An off-centre donor in a flat parabolic wire

The confinement has ω_x = 0.25. In effective atomic units and without spin, H = ½p² + 0.03125(x − 2)² − 1/r. Enclose E, the lowest level with even parity under y → −y, in the 2D continuum.

Bounds, including intermediate ones, are rounded outwards (lower ones down, upper ones up), and each ε up to which W ≥ 0 is proved is rounded down. Gaps and percentages come from the printed numbers.

Expanded, H = H₀ − 1/r with H₀ = ½p² + 0.03125x² − 0.125x + 0.125. Its normal modes have Ω = 0.25 along x, and motion along y is free. So its spectrum in the sector starts at E₀ = 0.125.

Dropping the harmonic terms leaves the Coulomb level n = 1/2, so E ≥ −2. Giving 0.4995p² to the attraction puts its level n = 1/2 at −2/0.999. Then H₀ − 0.4995p² starts at 0.125·√0.001 ≥ 0.003. Together, E ≥ −2.000. From above, the trial function e^(−λr) with n, abs(m) = 1/2, 0 has ⟨H⟩ = 0.5λ² − 2λ + 0.125 + (3/128)/λ², and λ = 2 gives E ≤ −1.869.

To prove E ≥ ε, show that H − ε has no negative eigenvalue. For a share t of the kinetic energy, write H − ε = [t(p² + λ²)/2 − 1/r] + W. The bracket is diagonal in the Sturmians, which are Coulomb functions with the common exponent λ and ⟨1/r⟩ = 1. Its entries are tλn − 1, with n = radial nodes + |m| + ½, so only the first few are negative. If W ≥ 0, then W ≥ WP(PWP)⁻¹PW for any projector P (Aronszajn), and with P on a few Sturmians that leaves a finite matrix. For one function φ, with w = ⟨s, Wφ⟩ on each Sturmian s, the determinant changes sign, so that one negative eigenvalue is lifted, if ⟨φ, Wφ⟩ + Σw²/(tλn − 1) < 0. Sturmians left out of a table have w = 0.

Take t = 0.949, λ = 2 and ε = −1.871. Then H₀ − 0.4745p² starts at 0.125·√0.051 ≥ 0.028228. That is at least ε + tλ²/2 = 0.027, so W ≥ 0. For the single Sturmian φ with n, abs(m) = 1/2, 0,
  Wφ = [0.051/r − 0.004 + 0.03125x² − 0.125x]φ.
The table has each operator's element between s and φ at λ = 1. By scaling, w is their sum with the weights −0.004/2 = −0.002, 0.03125/2³ ≈ 0.0039063 and −0.125/2² = −0.03125, plus 0.051 for s = φ.
s (n, abs(m)) | overlap | x² | x | w | tλn − 1 | w²/(tλn − 1)
1/2, 0 | 1/2 | 3/8 | 0 | 0.051465 | −0.051 | −0.051934
3/2, 0 | −1/2 | −9/8 | 0 | −0.0033946 | 1.847 | 6.24e-6
3/2, 1 | 0 | 0 | 3/4 | −0.023438 | 1.847 | 2.97e-4
5/2, 0 | 0 | 9/8 | 0 | 0.0043946 | 3.745 | 5.16e-6
5/2, 1 | 0 | 0 | −√3/4 | 0.013532 | 3.745 | 4.89e-5
5/2, 2 | 0 | 5√3/8 | 0 | 0.0042287 | 3.745 | 4.77e-6
7/2, 0 | 0 | −3/8 | 0 | −0.0014649 | 5.643 | 3.80e-7
7/2, 2 | 0 | −√15/8 | 0 | −0.0018911 | 5.643 | 6.34e-7
The last column and ⟨φ, Wφ⟩ = 0.051465 add up to −1.1e-4 < 0. That lifts the bracket's only negative entry, so E ≥ −1.871.

Now P takes all Sturmians with n ≤ N. The upper bound is Rayleigh–Ritz's in the same shells, with its own λ, and both are checked in interval arithmetic.
N | functions | λ | t | lower | upper | gap/binding | seconds, given λ
1/2 | 1 | 2 | 0.949 | −1.87059 | −1.8691 | 7.5e-4 | 0.04
3/2 | 3 | 1.9 | 0.99997 | −1.870434 | −1.87030 | 6.7e-5 | 0.03
5/2 | 6 | 2 | 0.949 | −1.8704251 | −1.8704232 | 9.5e-7 | 0.04
The binding energy obeys 1.9954232 ≤ E₀ − E ≤ 1.9954251, and relative gaps use its lower end. The earlier lower bounds fall short of the best upper one by 6.5% (free atom), 6.5% (shared kinetic energy) and 0.029% (one-function projection). For a host like GaAs (mass 0.067, permittivity 12.5) the energy unit is 11.7 meV, so this level lies about 23.3 meV below E₀.

Perturbation theory from −2 adds 67/512 at first order, and −3.7909e-5 (|m| = 0), −0.0012817 (|m| = 1) and −2.0266e-5 (|m| = 2) at second order. Its total, −1.8704805, is below the best lower bound by 0.0028% of the binding energy.

At N = 3/2 and λ = 1.9, a small t leaves more Sturmians with tλn < 1, and a large t makes W ≥ 0 fail sooner:
t | 1/(tλ) | W ≥ 0 is proved up to ε = | lower
0.1 | 5.26 | −0.062 | none found
0.2 | 2.63 | −0.250 | none found
0.5 | 1.05 | −0.815 | −1.87068
0.99997 | 0.526 | −1.805 | −1.870434
0.99998 | 0.526 | −1.805 | −1.8704332

The best Ritz function's moments (uncertified), with the first trial's in brackets, are ⟨1/r⟩ ≈ 4.01 (4.00), ⟨x²⟩ ≈ 0.186 (0.188), ⟨y²⟩ ≈ 0.187 (0.188) and ⟨x⟩ ≈ 0.0197 (0). The weights of abs(m) = 0 and 1 are 0.99943 and 5.7e-4.

Other levels, bounded the same way:
sector | level | lower | upper | level − E ≥ | ≤
odd in y | 1 | −0.1074 | −0.1072 | 1.7630 | 1.7633

The sector's lowest level of H + gx is concave in g, and its slope is the mean ⟨x⟩. So the chords between lower bounds at ±g and E ≤ −1.8704232 enclose that mean.
g | lower at g | lower at −g | mean ≥ | ≤
0.04 | −1.8697636 | −1.8713430 | 0.0164 | 0.0230
0.004 | −1.8703475 | −1.8705053 | 0.0189 | 0.0206
0.0004 | −1.8704173 | −1.8704331 | 0.014 | 0.025